An electron outside a neutral metal sphere

The sphere has radius a = 60 and charge 0, and the electron has ℓ = 4. At height z, with the centrifugal term included, v = 0.25/z − 0.25/(z + 120) − 40/(z + 60)². In atomic units H = −½ d²/dz² + V on the continuum z > 0, with a hard wall at 0 and V = −v. Enclose E, the lowest level.

Bounds are rounded outwards (lower ones down, upper ones up). Gaps and percentages come from the printed numbers.

Near 0, v ≈ 0.25/z − 19/1440, and far out v ≈ −10/(z + 60)² + 108000/(z + 60)⁴.

The positive function ψ = z (z + 48)^(−3.024) exp(−0.187z) has
  Hψ/ψ = V − 0.0174845 + 0.25/z − 0.628488/(z + 48) − 6.084288/(z + 48)².
Interval arithmetic shows that this exceeds −0.0202 everywhere, so by Barta's theorem E does too.
Some values, each from the unrounded v:
z | z·v | V | Hψ/ψ
0.2 | 0.247 | −1.24 | −0.0200
0.6 | 0.242 | −0.404 | −0.0200
2 | 0.225 | −0.113 | −0.0200
3 | 0.214 | −0.0712 | −0.0200
5 | 0.193 | −0.0385 | −0.0200
6 | 0.183 | −0.0305 | −0.0200
9 | 0.157 | −0.0174 | −0.0200
20 | 0.0893 | −0.00446 | −0.0200
30 | 0.0519 | −0.00173 | −0.0199

Temple's E ≥ ⟨H⟩ − variance/(ρ − ⟨H⟩) needs a floor ρ under all but one level. Counting nodes in a staircase below V gives ρ = −0.0008. The trial φ = z exp(−0.25z) has Hφ = z (−0.03125)exp(−0.25z) + (V + 0.25/z)φ, so ⟨H⟩ ≈ 0.03125 − 0.05126 = −0.02001, the first term being kinetic, with variance 9.16e-7. Subtracting 9.16e-7/0.0192 gives E ≥ −0.02006.

Lehmann's and Ritz's bounds from z (1 + (α − 0.25)z)exp(−αz), with a geometric sequence of α chosen afresh in each row. The moments (uncertified) are Ritz's, and the variance is that of the mixture with the highest Temple bound. Gaps are relative to the binding at the best upper bound.
functions | first α | ratio | ⟨z⟩ | ⟨v⟩ | variance | lower | upper | gap/binding | seconds, given the α
1 | 0.25 | – | 6.00 | 0.0513 | 9.2e-7 | −0.020059 | −0.020010 | 0.0024 | 0.008
2 | 0.24 | 1.2 | 6.21 | 0.0495 | 4.5e-8 | −0.0200396 | −0.0200382 | 7.0e-5 | 0.02
3 | 0.2 | 1.2 | 6.22 | 0.0496 | 1.2e-9 | −0.020039153 | −0.020039138 | 7.5e-7 | 0.02

So −0.020039153 ≤ E ≤ −0.020039138. Half of the variance comes from z < 9.5 with one function, and from z < 25 with 3. Relative to the binding energy, the earlier lower bound falls short of the best upper one by 0.80% (Barta). The state is bound by about 545 meV, 0.33 nm above the wall on average.

Varying a:
a | lower | upper
42 | −0.014936 | −0.014935
60 | −0.020040 | −0.020039
84 | −0.023374 | −0.023373
168 | −0.027412 | −0.027411
One more case was skipped as too weakly bound, if bound at all.